Quantum bond vibrations in a C₁₁H₇⁺ skeleton with two five-membered rings and one six-membered ring

In a Su–Schrieffer–Heeger model without Coulomb terms, 10 π electrons in all, each of spin ½, move on 11 carbon atoms, bonded along 1–2–3–4–5–6–1, 2–11–10–9–3, 4–7–8–9. The one-electron matrix h has −t on each of the 13 bonds, and each t is the coordinate of its own untruncated oscillator, with the potential (t − 1)²/κ and the quantum ω. In units of an unstrained bond's hopping, κ = 0.4 and ω = 0.1. Enclose the ground energy E, counted from the free oscillators' zero-point energy.

Bounds are rounded outwards (lower ones down, upper ones up), and both terms of a bond's energy are rounded so as to lower it. The tables' gaps come from the printed numbers.

At t = 1, det(x + h) = (x² − x − 1)(x² + x − 1)(x⁷ − 10x⁵ + 28x³ − 4x² − 21x + 8). The occupied Hückel levels are −2.492, −1.627, −1.618, −0.811, −0.618, which before rounding give −14.334. A Lewis structure that doubles 1–2, 3–9, 4–5, 7–8, 10–11, at t = 1.4, gives E ≤ −5·2.4 = −12.

At any geometry the electrons' energy is at least −tr|X| − μ, with X = h − μ, and tr|X| ≤ tr(A + XA⁻¹X)/2 for every matrix A > 0. That is quadratic in the t's, so H lies above a set of softened harmonic oscillators. For μ = 0 and a diagonal A, each atom adds −A/2. A bond gains −ct², with c the mean of 1/A on its two atoms, and its ground energy is −c/(1 − κc) + (ω/2)(√(1 − κc) − 1).
A = 1.9, as in McClelland's bound, gives E ≥ −11·0.95 − 13(0.6667 + 0.0056) = −19.1899. Better, take A = 1.8 on the seven atoms with two bonds and 2.2 on the four atoms with three bonds:
four bonds of type 2–2: c = 5/9, 1 − κc = 7/9, energy −0.7143 − 0.006
six bonds of type 2–3: c = 50/99, 1 − κc = 79/99, energy −0.633 − 0.0054
three bonds of type 3–3: c = 5/11, 1 − κc = 9/11, energy −0.5556 − 0.0048
So E ≥ −(7·1.8 + 4·2.2)/2 − 4·0.7203 − 6·0.6384 − 3·0.5604 = −19.0928.

From above, relaxing the bonds to t = 1 + κp, with p the bond order, moves the levels to −3.01, −2.04, −1.95, −1.07, −0.82, at an elastic cost of 1.730. From the unrounded levels, that determinant gives E ≤ −16.048, and mixing in states with one phonon and one electron–hole pair gives E ≤ −16.090 (30 ms). The unrounded levels' HOMO–LUMO gap goes from 0.156 to 0.349. The tables give upper minus lower bound relative to the upper bound's gain over Hückel, here 1.756. The choice A = |X|, with μ at the Fermi level, makes the inequality exact at one geometry. At the relaxed one its diagonal is 1.62, 1.92, 1.76, 1.92, 1.62, 1.67, 1.47, 1.59, 1.78, 1.59, 1.47. The first two rows are worked above, and the last bound is a separate certificate with a full matrix A.
A | E ≥ | gap
a number | −19.1899 | 177%
by number of bonds | −19.0928 | 171%
|X| with every t ≈ 1.22 | no bound: the oscillators are unstable | undefined
|X| at the relaxed geometry | no bound: the oscillators are unstable | undefined
optimized (10 ms) | −16.287 | 11%

The optimized A leaves frequencies of 0.42, 0.47, 0.54, 0.57, 0.64, 0.68, 0.72, 0.73, 0.75, 0.80, 0.84, 0.85, 0.88 times ω. Against the determinant it loses 0.239, 14% of that in the potential's minimum and 86% in zero-point energy, while the phonon admixture gains 0.042. Uncertified:
bonds | Hückel p | relaxed t | mean t in the lower bound
1–2, 4–5 | 0.62 | 1.25 | 1.23
1–6, 5–6 | 0.66 | 1.26 | 1.26
2–3, 3–4 | 0.61 | 1.25 | 1.23
2–11, 4–7 | 0.36 | 1.13 | 1.16
3–9 | 0.16 | 1.05 | 1.09
7–8, 10–11 | 0.65 | 1.28 | 1.26
8–9, 9–10 | 0.61 | 1.24 | 1.23

one change | range of relaxed t | E ≥, relaxed A | E ≥, optimized A | E ≤ | gap
ω = 0.03 | as above | unstable | −16.131 | −16.062 | 4.0%
ω = 0.3 | as above | unstable | −16.642 | −16.152 | 27%
ω = 0.5 | as above | unstable | −16.938 | −16.200 | 40%
ω = 1 | as above | unstable | −17.563 | −16.289 | 65%
κ = 0.1 | 1.01 to 1.07 | −14.849 | −14.840 | −14.773 | 15%
κ = 0.2 | 1.03 to 1.13 | −15.351 | −15.329 | −15.212 | 13%
κ = 0.3 | 1.04 to 1.20 | −15.853 | −15.810 | −15.650 | 12%
κ = 1.2 | 1.07 to 1.91 | unstable | −20.121 | −19.638 | 9.1%
κ = 1.5 | 1.08 to 2.16 | unstable | −21.588 | −20.982 | 9.1%